Free energy of a spin-1/2 Heisenberg cluster of seven sites

Quantum spins a, b, c, d, e, f, g of size 1/2 have H = ΣJ S·S′ = a·b + a·d + a·e + a·f + a·g − 2 (b·c + c·d + c·f + d·e). With ħ and Boltzmann's constant 1, bound F = −T ln Z at T = 1.

Bounds are rounded outwards (lower ones down, upper ones up), and the gaps between them come from the printed numbers.

There are 2⁷ = 128 states. With X = S(S + 1) = 3/4, the means mₙ of Hⁿ over them are m₁ = 0, m₂ = ΣJ²XX′/3 = (5×(3/4)² + 4×4×(3/4)²)/3 = 63/16 and, with one triangle, ade, m₃ = (2/3)ΣΠ(JX) − ΣJ³XX′/6 = (2/3)(−27/32) − (−243/16)/6 = 63/32. Exact integer traces give the next ones as 10101/256, 9675/256, 2102163/4096, 6018621/8192.

Adding angular momenta, a·(b + d + e + f + g) ≥ −7/4, −2 c·(b + f) ≥ −1 and −2 d·(c + e) ≥ −1, so H ≥ −15/4. Likewise a·(b + d + e + f + g) ≤ 5/4, −2 c·(b + f) ≤ 2 and −2 d·(c + e) ≤ 2, so H ≤ 21/4.

Z/128 is the mean over the spectrum of φ(x) = exp(−x), whose derivatives alternate in sign. A Gauss, Radau or Lobatto rule replaces the spectrum by a few weighted nodes with the same first K moments. It fixes none, one or both of those two ends as nodes, and the others are the roots of an orthogonal polynomial. By Hermite's remainder it overestimates Z if it has a node at −15/4, and otherwise underestimates it.
K = 2: Radau gives (7/32) φ(−15/4) + (25/32) φ(21/20) ≈ 9.301 + 0.273, so F ≥ −7.112.
   Radau gives (7/8) φ(−3/4) + (1/8) φ(21/4) ≈ 1.852 + 0.001, so F ≤ −5.468.
K = 3: Lobatto gives (7/48) φ(−15/4) + (63/80) φ(1/4) + (1/15) φ(21/4) ≈ 6.201 + 0.613 + 0.0003, so F ≥ −6.772.
   Gauss, from the roots of 16x² − 8x − 63, gives (9/16) φ(−7/4) + (7/16) φ(9/4) ≈ 3.237 + 0.046, so F ≤ −6.040.
K = 4: Radau, from the roots of 384x² − 892x − 777, gives (245/2656) φ(−15/4) + 0.6468 φ(−0.6750) + 0.2610 φ(2.998) ≈ 3.922 + 1.270 + 0.013, so F ≥ −6.502.
   Radau, from the roots of 96x² + 92x − 273, gives 0.4050288 φ(−2.232264) + 0.5582 φ(1.274) + (5/136) φ(21/4) ≈ 3.7753 + 0.1561 + 0.0002, so F ≤ −6.221.
K = 5: Lobatto, from the roots of 5124x² − 6387x − 11747, gives 0.078212 φ(−15/4) + 0.56426 φ(−1.0141) + 0.33837 φ(2.261) + 0.019161 φ(21/4) ≈ 3.326 + 1.556 + 0.035 + 0.0001, so F ≥ −6.445.
   Gauss, from the roots of 4704x³ − 2112x² − 46082x − 945, gives 0.21393 φ(−2.9024) + 0.5983 φ(−0.02053) + 0.1878 φ(3.372) ≈ 3.897 + 0.611 + 0.006, so F ≤ −6.359.
K = 6: Radau, from the roots of x³ − 2.986x² − 3.903x + 4.933, gives 0.064613 φ(−15/4) + 0.38632 φ(−1.5567) + 0.41753 φ(0.8606) + 0.13154 φ(3.682) ≈ 2.747 + 1.832 + 0.177 + 0.003, so F ≥ −6.413.
   Radau, from the roots of x³ + 0.78967x² − 8.6093x − 3.7233, gives 0.160525 φ(−3.14849) + 0.57966 φ(−0.4248) + 0.24829 φ(2.784) + 0.011525 φ(21/4) ≈ 3.7404 + 0.8865 + 0.0153 + 0.0001, so F ≤ −6.387.

Twenty traces took <0.01 s. Gaps are relative to −T ln 128 − F, which is 1.55 at the last row's midpoint, and K = 11 is skipped.
K | F ≥ | F ≤ | gap
6 | −6.413 | −6.387 | 1.7%
7 | −6.4058 | −6.3995 | 0.41%
8 | −6.4028 | −6.4013 | 0.097%
9 | −6.40239 | −6.40211 | 0.018%
10 | −6.402255 | −6.402202 | 0.0034%
12 | −6.4022386 | −6.4022373 | 8.4×10⁻⁵%
For the lower bound at K = 6, the bond-by-bond floor −23/4 gives −6.464, and the floor −3.71 from a certified diagonalization gives −6.412.

The susceptibility has χT = tr M²e^(−H/T)/Z, with M = ΣSᶻ. The same rules bound that trace, on the spectrum weighted by M², and it is divided by the opposite bound on Z. The mean of M² over all states is ΣX/3 = 7/4, that of M²H is (2/9)ΣJXX′ = −3/8, and higher powers of H give 421/64, 3/32, 70347/1024, 18907/2048. With K = 12:
T | F ≥ | F ≤ | χT ≥ | χT ≤
4 | −19.877 | −19.876 | 1.832 | 1.833
2 | −10.587 | −10.586 | 1.900 | 1.901
1 | −6.403 | −6.402 | 2.057 | 2.058
1/2 | −4.778 | −4.777 | 2.423 | 2.427
1/4 | −4.184 | −4.173 | 2.68 | 2.85